Casimir bounds for a Heisenberg magnet in a field on the infinite union-jack lattice

Site i has spin sᵢ and spin vector Sᵢ (ħ = 1), for which its name also stands. Letters name the sites of a cell, subscripts give the cell's coordinates, and H is the sum of h over all translations. Enclose the ground-state energy per cell, e₀, for
  (a) h = a₀₀·b₀₀ + a₁₀·b₀₀ + a₀₁·b₀₀ + a₁₁·b₀₀ + a₀₀·a₁₀ + a₀₀·a₀₁ − 8(a₀₀ᶻ + b₀₀ᶻ), with all spins 2
  (b) h = 2a₀₀·b₀₀ + 2a₁₀·b₀₀ + 2a₀₁·b₀₀ + 2a₁₁·b₀₀ + 5a₀₀·a₁₀ + 5a₀₀·a₀₁ − 19(a₀₀ᶻ + b₀₀ᶻ), with all spins 3/2

Bounds are rounded outwards (lower ones down, upper ones up). Percentages come from the rounded numbers as printed.

(a) Giving each term its own lowest eigenvalue, e₀ ≥ −68. Larger blocks can do better, and the addition of angular momenta solves some of them. Translates of a term count as the same term.

If the spins of two groups of sites add up to p ≥ q, the scalar product of their spin vectors is at least −q(p + 1). Two groups of sites whose spins add up to p and q have, at total spin S, a scalar product of at least [S(S+1) − p(p+1) − q(q+1)]/2. When a block's field μ equals one of its allowed values of S, S(S+1)/2 − μS is least there. Allowing single bonds to take shares of the field, write h as the sum of the left sides in
  a₁₁·b₀₀ − 2(b₀₀ + a₁₁)ᶻ ≥ (6 − 2·6)/2 − 4 = −7
  a₀₁·a₀₀ ≥ −2·3 = −6
  a₀₁·b₀₀ − 2(b₀₀ + a₀₁)ᶻ ≥ −7
  a₁₀·a₀₀ ≥ −6
  a₁₀·b₀₀ − 2(b₀₀ + a₁₀)ᶻ ≥ −7
  a₀₀·b₀₀ − 2(a₀₀ + b₀₀)ᶻ ≥ −7
The shared terms add up: −1·2 − 1·2 − 1·2 − 1·2 = −8 for a₀₀ᶻ, b₀₀ᶻ. So e₀ ≥ −40.

Allowing stars (a site with some of its neighbours), write h as the sum of the left sides in
  a₁₁·b₀₀ − 2(b₀₀ + a₁₁)ᶻ ≥ −7
  a₀₁·b₀₀ − 2(b₀₀ + a₀₁)ᶻ ≥ −7
  a₁₀·b₀₀ − 2(b₀₀ + a₁₀)ᶻ ≥ −7
  a₀₀·b₀₀ − 2(a₀₀ + b₀₀)ᶻ ≥ −7
  (1/2)a₁₁·(a₁₀ + a₀₁ + a₂₁ + a₁₂) ≥ −(1/2)·2·9 = −9
Here −1·2 − 1·2 − 1·2 − 1·2 = −8 for a₀₀ᶻ, b₀₀ᶻ; (1/2)·2 = 1 for a₀₀·a₀₁, a₀₀·a₁₀. So e₀ ≥ −37.

Over all pairs of a group with total spin S, Σ Sᵢ·Sⱼ = [S(S+1) − Σ sᵢ(sᵢ+1)]/2. Allowing fully connected groups, write h as the sum of the left sides in
  (1/7)[a₁₁·(b₀₀ + b₁₀ + b₀₁ + b₁₁) − 8(b₀₀ + b₁₀ + b₀₁ + a₁₁ + b₁₁)ᶻ] ≥ (1/7)[(72 − 6 − 72)/2 − 64] = −67/7
  (1/14)a₁₁·(a₁₀ + a₀₁ + a₂₁ + a₁₂) ≥ −(1/14)·2·9 = −9/7
  (3/7)[a₀₀·b₀₀ + a₀₀·a₁₀ + b₀₀·a₁₀ − 2(a₀₀ + b₀₀ + a₁₀)ᶻ] ≥ (3/7)[(6 − 3·6)/2 − 4] = −30/7
  (3/7)[a₀₀·b₀₀ + a₀₀·a₀₁ + b₀₀·a₀₁ − 2(a₀₀ + b₀₀ + a₀₁)ᶻ] ≥ −30/7
  (3/7)[b₀₀·a₁₀ + b₀₀·a₁₁ + a₁₀·a₁₁ − 2(b₀₀ + a₁₀ + a₁₁)ᶻ] ≥ −30/7
  (3/7)[b₀₀·a₀₁ + b₀₀·a₁₁ + a₀₁·a₁₁ − 2(b₀₀ + a₀₁ + a₁₁)ᶻ] ≥ −30/7
Here 1/7 + 3/7 + 3/7 = 1 for a₁₁·b₀₀, a₀₁·b₀₀, a₁₀·b₀₀, a₀₀·b₀₀; −(1/7)·8 − (3/7)·4 − (3/7)·4 − (3/7)·4 − (3/7)·4 = −8 for a₀₀ᶻ; −(1/7)·32 − (3/7)·2 − (3/7)·2 − (3/7)·2 − (3/7)·2 = −8 for b₀₀ᶻ; (1/14)·2 + 3/7 + 3/7 = 1 for a₀₀·a₀₁, a₀₀·a₁₀. So e₀ ≥ −28. Allowing bipartite blocks (two groups with every bond between them) gains nothing.

For an upper bound, take the state, repeated under the translations (x, y) with x + y even, with
  a₀₀ᶻ = b₀₀ᶻ = b₀₁ᶻ = 2, a₁₀ᶻ = −2
A bond between separate factors of the state gives ⟨Sᵢᶻ⟩⟨Sⱼᶻ⟩. Two cells give e₀ ≤ [2·2 + 2·(−2) + 2·(−2) + 2·2 + 2·(−2) + 2·(−2) + (−2)·2 + 2·2 + 2·2 + 2·(−2) + (−2)·2 + (−2)·2 − 8·4]/2 = −24.

Hence −28 ≤ e₀ ≤ −24, a gap of 17% of the trial energy's depth below the spectrum's mean (at 0).

(b) Term by term, e₀ ≥ −249/2.

Allowing single bonds to take shares of the field, write h as the sum of the left sides in
  3(−b₀₀ᶻ) ≥ −9/2
  2[a₁₁·b₀₀ − 2(b₀₀ + a₁₁)ᶻ] ≥ 2[(6 − 2·(15/4))/2 − 4] = −19/2
  5a₀₁·a₀₀ ≥ −5·(3/2)·(5/2) = −75/4
  2[a₀₁·b₀₀ − 2(b₀₀ + a₀₁)ᶻ] ≥ −19/2
  (7/2)a₁₀·a₀₀ ≥ −(7/2)·(3/2)·(5/2) = −105/8
  (3/2)[a₁₀·a₀₀ − (a₀₀ + a₁₀)ᶻ] ≥ (3/2)[(2 − 2·(15/4))/2 − 1] = −45/8
  2[a₁₀·b₀₀ − 2(b₀₀ + a₁₀)ᶻ] ≥ −19/2
  2[a₀₀·b₀₀ − 2(a₀₀ + b₀₀)ᶻ] ≥ −19/2
Here −3 − 2·2 − 2·2 − 2·2 − 2·2 = −19 for b₀₀ᶻ; −2·2 − 2·2 − (3/2)·2 − 2·2 − 2·2 = −19 for a₀₀ᶻ; 7/2 + 3/2 = 5 for a₀₀·a₁₀. So e₀ ≥ −80.

Allowing stars, write h as the sum of the left sides in
  2[a₁₁·b₀₀ − 2(b₀₀ + a₁₁)ᶻ] ≥ −19/2
  (7/16)[a₀₁·a₀₀ − 2(a₀₀ + a₀₁)ᶻ] ≥ (7/16)[(6 − 2·(15/4))/2 − 4] = −133/64
  2[a₀₁·b₀₀ − 2(b₀₀ + a₀₁)ᶻ] ≥ −19/2
  (7/16)[a₁₀·a₀₀ − 2(a₀₀ + a₁₀)ᶻ] ≥ −133/64
  a₁₀·b₀₀ − 2(b₀₀ + a₁₀)ᶻ ≥ (6 − 2·(15/4))/2 − 4 = −19/4
  a₀₀·b₀₀ − 2(a₀₀ + b₀₀)ᶻ ≥ −19/4
  a₁₀·(b₀₀ + b₁₀) − (7/2)(b₀₀ + a₁₀ + b₁₀)ᶻ ≥ (63/4 − 15/4 − 12)/2 − 49/4 = −49/4
  (73/32)a₁₁·(a₁₀ + a₀₁ + a₂₁ + a₁₂) ≥ −(73/32)·(3/2)·7 = −1533/64
Here −2·2 − (7/16)·4 − 2·2 − (7/16)·4 − 1·2 − 1·2 − 1·(7/2) = −19 for a₀₀ᶻ; −2·2 − 2·2 − 1·2 − 1·2 − 1·7 = −19 for b₀₀ᶻ; 7/16 + (73/32)·2 = 5 for a₀₀·a₀₁, a₀₀·a₁₀; 1 + 1 = 2 for a₁₀·b₀₀, a₀₀·b₀₀. So e₀ ≥ −4407/64 ≥ −68.8594.

Allowing fully connected groups, write h as the sum of the left sides in
  3(−b₀₀ᶻ) ≥ −9/2
  (2/7)[a₁₁·(b₀₀ + b₁₀ + b₀₁ + b₁₁) − (13/2)(b₀₀ + b₁₀ + b₀₁ + a₁₁ + b₁₁)ᶻ] ≥ (2/7)[(195/4 − 15/4 − 42)/2 − 169/4] = −163/14
  (23/14)a₁₁·(a₁₀ + a₀₁ + a₂₁ + a₁₂) ≥ −(23/14)·(3/2)·7 = −69/4
  (6/7)[a₀₀·b₀₀ + a₀₀·a₁₀ + b₀₀·a₁₀ − (5/2)(a₀₀ + b₀₀ + a₁₀)ᶻ] ≥ (6/7)[(35/4 − 3·(15/4))/2 − 25/4] = −45/7
  (6/7)[a₀₀·b₀₀ + a₀₀·a₀₁ + b₀₀·a₀₁ − (5/2)(a₀₀ + b₀₀ + a₀₁)ᶻ] ≥ −45/7
  (6/7)[b₀₀·a₁₀ + b₀₀·a₁₁ + a₁₀·a₁₁ − (5/2)(b₀₀ + a₁₀ + a₁₁)ᶻ] ≥ −45/7
  (6/7)[b₀₀·a₀₁ + b₀₀·a₁₁ + a₀₁·a₁₁ − (5/2)(b₀₀ + a₀₁ + a₁₁)ᶻ] ≥ −45/7
Here −3 − (2/7)·26 − (6/7)·(5/2) − (6/7)·(5/2) − (6/7)·(5/2) − (6/7)·(5/2) = −19 for b₀₀ᶻ; 2/7 + 6/7 + 6/7 = 2 for a₁₁·b₀₀, a₀₁·b₀₀, a₁₀·b₀₀, a₀₀·b₀₀; −(2/7)·(13/2) − (6/7)·5 − (6/7)·5 − (6/7)·5 − (6/7)·5 = −19 for a₀₀ᶻ; (23/14)·2 + 6/7 + 6/7 = 5 for a₀₀·a₀₁, a₀₀·a₁₀. So e₀ ≥ −1655/28 ≥ −59.1072. Allowing bipartite blocks gains nothing.

For an upper bound, take the state, repeated under the translations (x, y) with x + y even, with
  a₀₀ᶻ = −3/2, a₁₀ᶻ = b₀₁ᶻ = b₁₁ᶻ = 3/2
Two cells give e₀ ≤ [2·(−3/2)·(3/2) + 2·(3/2)·(3/2) + 2·(3/2)·(3/2) + 2·(3/2)·(−3/2) + 5·(−3/2)·(3/2) + 5·(−3/2)·(3/2) + 2·(3/2)·(3/2) + 2·(3/2)·(−3/2) + 2·(3/2)·(−3/2) + 2·(3/2)·(3/2) + 5·(3/2)·(−3/2) + 5·(3/2)·(−3/2) − 19·3]/2 = −51.

Hence −59.1072 ≤ e₀ ≤ −51, a gap of 16% of the trial energy's depth below the spectrum's mean (at 0).